Two-electron density-matrix bounds for HSF, (8e, 6o)

The model geometry is Cs, with these bond lengths in Å: S–F 1.64; S–H 1.36. Angle: H–S–F 96°. H is the Coulomb Hamiltonian of 8 electrons in the 6 natural orbitals of a ¹A′ CASSCF/def2-SVP solution, with 9 inner orbitals (7 a′, 2 a″) kept full. This finite model is defined by its integrals in double precision, and its lower bounds say nothing about the continuum.

Orbitals (Cs labels; main atomic weights; outer means beyond the valence shells):
1 (a″): F 2pπ
2 (a′): on F; F 2s 84%
3 (a′): F 2p
4 (a′): σ(S–F); F 2p 71%, S 3p 26%
5 (a′): σ*(S–F); S 3p 51%, F 2p 21%, non-valence 18%
6 (a′): outer F p

The determinant Φ with occupations |222200⟩ lies at −497.2911 hartree. E is H's lowest singlet eigenvalue, in millihartree (mEh) from there, and −E will be called the correlation energy. How closely does each positivity condition bound E, and what does it forbid?

Energy bounds are rounded outwards (lower ones down, upper ones up). The gaps and percentages that follow come from the printed numbers, and are rounded down where marked ≥.

⟨H⟩ is linear in the one- and two-electron density matrices (the moments), so its minimum under conditions that every state obeys is a lower bound, here certified in interval arithmetic. The minimizing moments are called the optimum. With annihilators a, occupations n = a†a and their total N, ⟨B†B⟩ ≥ 0 for any linear combination B of monomials aa (D), a†a† (Q) or a†a (G). For aaa (T1) or a†aa (T2), the three-electron terms cancel in ⟨B†B + BB†⟩ ≥ 0. The moments are spin-invariant, and obey the sum rules ⟨X(N − 8)⟩ = ⟨XS_z⟩ = 0 for X = 1 or a†a. So the 8 electrons form 10 singlet and 18 triplet pairs, and the 4 holes 3 and 3. The 237 distinct moments fill blocks of these sizes.
operators | A′ | A″
D, Q, spin 0 | 16 | 5
D, Q, spin 1 | 10 | 5
G, spin 0 | 26 | 10
G, spin 1 | 26 | 10
T1, spin 1/2 | 45 | 25
T1, spin 3/2 | 10 | 10
T2, spin 1/2 | 140 | 76
T2, spin 3/2 | 55 | 35

H couples Φ by V = 217 mEh to a function with occupations |222020⟩ that lies Δ = 1745 above it, so those two alone reach about Δ/2 − √(V² + Δ²/4) = −27. Full CI (65 ¹A′ functions) gives a state Ψ with the leading weights |222200⟩ 0.977, |222020⟩ 0.012, |221111⟩ 0.0073, |220202⟩ 0.0029, |202220⟩ 0.00021, |220220⟩ 0.00020 and occupations 2.000, 1.999, 1.986, 1.969, 0.032, 0.014. Ψ proves E ≤ −58.5196 and is numerically exact, so a lower bound's gap to that is its own slack. Among cheaper upper bounds, CISD (31 functions) gives −57.76 and CISDT (53 functions) gives −57.92.

In the ladder, Pauli caps each spin orbital at one electron. An eigenvalue is the least value of a condition's mean square over B with coefficients of norm 1, and the last column has those below −10⁻⁵ of the next two conditions, at each optimum.
conditions | E ≥ | gap | gap over −E | seconds | eigenvalues
D | −5044 | 4985.4804 | 8519% | 0.04 | Q −2.2, G −7.7
D+Pauli | −2749 | 2690.4804 | 4598% | 0.03 | Q −1.0, G −4.5
DQ | −180.7 | 122.1804 | 209% | 0.05 | G −0.22, T1 −0.094
DG | −65.57 | 7.0504 | 12% | 0.08 | Q −0.017, T1 −0.011
DQG | −59.559 | 1.0394 | 1.8% | 0.1 | T1 −0.00077, T2 −0.0013
DQG+T1 | −59.198 | 0.6784 | 1.2% | 0.2 | T2 −0.00032
DQG+T2 | −58.5431 | 0.0235 | 0.040% | 0.9 | –
DQG+T1+T2 | −58.5431 | 0.0235 | 0.040% | 1.0 | –

D alone lets orbital 2 [on F] hold 3.89 electrons, and Pauli closes 46% of the D gap.

The D+Pauli optimum violates Q, for example on orbitals 2 [on F] and 4 [σ(S–F)]. Take B₁ = a†₂↑a†₂↓ and B₂ = a†₄↑a†₄↓.
rounded mean of | Ψ | D+Pauli
B₁†B₁ = (1−n₂↑)(1−n₂↓) = 1 − n₂↑ − n₂↓ + n₂↑n₂↓ | 0.000 | 1.237
B₂†B₂ = (1−n₄↑)(1−n₄↓) = 1 − n₄↑ − n₄↓ + n₄↑n₄↓ | 0.012 | 0.490
B₁†B₂ = a₂↓a₂↑a†₄↑a†₄↓ = a†₄↑a†₄↓a₂↓a₂↑ | 0.002 | −1.788
For B = B₁ + B₂, the last column gives ⟨B†B⟩ = 1.237 + 0.490 − 2×1.788 = −1.849, against 0.016 in Ψ. In all, Q closes 95% of the D+Pauli gap. Imposing this 2×2 block alone gives E ≥ −2681, or 2.6% of the gain from Q. All of Q on these 2 orbitals gives E ≥ −2294, or 18% of that gain.

The DQ optimum violates G, for example on orbitals 3 [F 2p], 4 [σ(S–F)], 5 [σ*(S–F)] and 6 [outer F p]. Take B₁ = a†₆↑a₃↑, B₂ = a†₅↓a₄↓ and B₃ = a†₄↑a₅↑.
rounded mean of | Ψ | DQ
B₁†B₁ = n₃↑(1−n₆↑) = n₃↑ − n₃↑n₆↑ | 0.993 | 0.964
B₂†B₂ = n₄↓(1−n₅↓) = n₄↓ − n₄↓n₅↓ | 0.984 | 0.964
B₃†B₃ = (1−n₄↑)n₅↑ = n₅↑ − n₄↑n₅↑ | 0.015 | 0.036
B₁†B₂ = a†₃↑a₆↑a†₅↓a₄↓ = −a†₃↑a†₅↓a₆↑a₄↓ | −0.006 | 0.000
B₁†B₃ = a†₃↑a₆↑a†₄↑a₅↑ = −a†₃↑a†₄↑a₆↑a₅↑ | 0.037 | 0.186
B₂†B₃ = a†₄↓a₅↓a†₄↑a₅↑ = a†₄↑a†₄↓a₅↓a₅↑ | −0.107 | −0.191
For B = B₁ − B₂ − 4B₃, the last column gives ⟨B†B⟩ = 0.964 + 0.964 + 16×0.036 − 2×0.000 − 8×0.186 − 8×0.191 = −0.512, against 1.077 in Ψ. In all, G closes 99.1% of the DQ gap. Imposing this 3×3 block alone gives E ≥ −145.7, or 29% of the gain from G. All of G on these 4 orbitals gives E ≥ −60.67, or 99.1% of that gain.

The DG optimum violates Q, for example on orbitals 1 [F 2pπ], 4 [σ(S–F)] and 5 [σ*(S–F)]. Take B₁ = a†₅↑a†₅↓, B₂ = a†₄↑a†₄↓ and B₃ = a†₁↑a†₁↓.
rounded mean of | Ψ | DG
B₁†B₁ = (1−n₅↑)(1−n₅↓) = 1 − n₅↑ − n₅↓ + n₅↑n₅↓ | 0.980 | 0.978
B₂†B₂ = (1−n₄↑)(1−n₄↓) = 1 − n₄↑ − n₄↓ + n₄↑n₄↓ | 0.012 | 0.012
B₃†B₃ = (1−n₁↑)(1−n₁↓) = 1 − n₁↑ − n₁↓ + n₁↑n₁↓ | 0.000 | 0.001
B₁†B₂ = a₅↓a₅↑a†₄↑a†₄↓ = a†₄↑a†₄↓a₅↓a₅↑ | −0.107 | −0.115
B₁†B₃ = a₅↓a₅↑a†₁↑a†₁↓ = a†₁↑a†₁↓a₅↓a₅↑ | −0.012 | −0.034
B₂†B₃ = a₄↓a₄↑a†₁↑a†₁↓ = a†₁↑a†₁↓a₄↓a₄↑ | 0.001 | −0.003
For B = B₁ + 5B₂ + 5B₃, the last column gives ⟨B†B⟩ = 0.978 + 25×0.012 + 25×0.001 − 10×0.115 − 10×0.034 − 50×0.003 = −0.337, against 0.140 in Ψ. In all, Q closes 85% of the DG gap. Imposing this 3×3 block alone gives E ≥ −65.00, or 9.5% of the gain from Q. All of Q on these 3 orbitals gives E ≥ −64.73, or 14% of that gain.

The DQG optimum violates T1, for example on orbitals 3 [F 2p], 4 [σ(S–F)], 5 [σ*(S–F)] and 6 [outer F p]. Take B₁ = a₅↓a₄↑a₃↑ and B₂ = a₆↑a₃↓a₃↑ (braces are anticommutators).
rounded mean of | Ψ | DQG
{B₁†, B₁} = n₃↑n₄↑n₅↓ + (1−n₃↑)(1−n₄↑)(1−n₅↓) = 1 − n₃↑ − n₄↑ − n₅↓ + n₃↑n₄↑ + n₃↑n₅↓ + n₄↑n₅↓ | 0.00317 | 0.00309
{B₂†, B₂} = n₃↑n₃↓n₆↑ + (1−n₃↑)(1−n₃↓)(1−n₆↑) | 0.00032 | 0.00000
{B₁†, B₂} = [n₃↑ + (1−n₃↑)]a†₄↑a†₅↓a₆↑a₃↓ = a†₄↑a†₅↓a₆↑a₃↓ | −0.00073 | −0.00082
In the last column B₂ has a mean square of about zero, which by Cauchy–Schwarz leaves no room for such a cross term. For B = B₁ + 3B₂, ⟨B†B + BB†⟩ = 0.00309 + 9×0.00000 − 6×0.00082 = −0.00183, against 0.00167 in Ψ. In all, T1 closes 35% of the DQG gap. Imposing this 2×2 block alone gives E ≥ −59.526, or 9.1% of the gain from T1. All of T1 on these 4 orbitals gives E ≥ −59.427, or 37% of that gain.

The DQG optimum violates T2, for example on orbitals 3 [F 2p], 4 [σ(S–F)], 5 [σ*(S–F)] and 6 [outer F p]. Take B₁ = a†₄↓a₆↑a₅↑, B₂ = a†₅↓a₆↑a₄↑ and B₃ = a†₄↓a₄↑a₃↑.
rounded mean of | Ψ | DQG
{B₁†, B₁} = (1−n₄↓)n₅↑n₆↑ + n₄↓(1−n₅↑)(1−n₆↑) = n₄↓ − n₄↓n₅↑ − n₄↓n₆↑ + n₅↑n₆↑ | 0.97755 | 0.97773
{B₂†, B₂} = n₄↑(1−n₅↓)n₆↑ + (1−n₄↑)n₅↓(1−n₆↑) | 0.01446 | 0.01483
{B₃†, B₃} = n₃↑n₄↑(1−n₄↓) + (1−n₃↑)(1−n₄↑)n₄↓ | 0.00278 | 0.00260
{B₁†, B₂} = −[n₆↑ + (1−n₆↑)]a†₅↑a†₅↓a₄↓a₄↑ = −a†₅↑a†₅↓a₄↓a₄↑ | 0.10660 | 0.11004
{B₁†, B₃} = [(1−n₄↓) + n₄↓]a†₅↑a†₆↑a₄↑a₃↑ = a†₅↑a†₆↑a₄↑a₃↑ | −0.03720 | −0.03781
{B₂†, B₃} = −[n₄↑ + (1−n₄↑)]a†₄↓a†₆↑a₅↓a₃↑ = −a†₄↓a†₆↑a₅↓a₃↑ | −0.00599 | −0.00637
For B = B₁ − 13B₂ − 17B₃, the last column gives ⟨B†B + BB†⟩ = 0.97773 + 169×0.01483 + 289×0.00260 − 26×0.11004 + 34×0.03781 − 442×0.00637 = −0.15564, against 0.07033 in Ψ. In all, T2 closes 98% of the DQG gap. Imposing this 3×3 block alone gives E ≥ −59.414, or 14% of the gain from T2. All of T2 on these 4 orbitals gives E ≥ −59.130, or 42% of that gain.

The DQG+T1 optimum violates T2, for example on orbitals 2 [on F] and 6 [outer F p]. For B = a†₂↓a₆↑a₂↑, {B†, B} = n₂↑(1−n₂↓)n₆↑ + (1−n₂↑)n₂↓(1−n₆↑) = n₂↓ − n₂↑n₂↓ + n₂↑n₆↑ − n₂↓n₆↑ has the rounded mean 0.00000 in Ψ, but −0.00003 in that optimum. In all, T2 closes 97% of the DQG+T1 gap. Imposing this inequality alone gives E ≥ −59.166, or 4.9% of the gain from T2. All of T2 on these 2 orbitals gives E ≥ −59.166, or 4.9% of that gain.

The optima's moments, here and above, are uncertified. In this selection, n with no arrow counts both spins, and S is an orbital's spin.
rounded mean of | Ψ | DQG+T1+T2 | DQG+T1 | DQG | DQ
n₁ | 2.000 | 2.000 | 2.000 | 2.000 | 2.000
n₂ | 1.999 | 1.999 | 1.999 | 1.999 | 1.999
n₃ | 1.986 | 1.986 | 1.986 | 1.986 | 1.928
n₄ | 1.969 | 1.969 | 1.969 | 1.968 | 1.928
n₅ | 0.032 | 0.032 | 0.032 | 0.033 | 0.072
n₆ | 0.014 | 0.014 | 0.014 | 0.014 | 0.072
a†₅↑a†₅↓a₄↓a₄↑ | −0.107 | −0.107 | −0.108 | −0.110 | −0.191
a†₆↑a†₆↓a₃↓a₃↑ | −0.054 | −0.054 | −0.055 | −0.058 | −0.190
a†₅↑a†₅↓a₂↓a₂↑ | −0.014 | −0.014 | −0.015 | −0.015 | −0.017
S₄·S₅ | −0.005 | −0.005 | −0.005 | −0.005 | 0.000

So −58.5431 ≤ E ≤ −58.5196. CISD provably holds at least 57.76/59.559 ≥ 96.9% of the correlation energy by DQG, and 57.76/58.5431 ≥ 98.6% by DQG+T1+T2.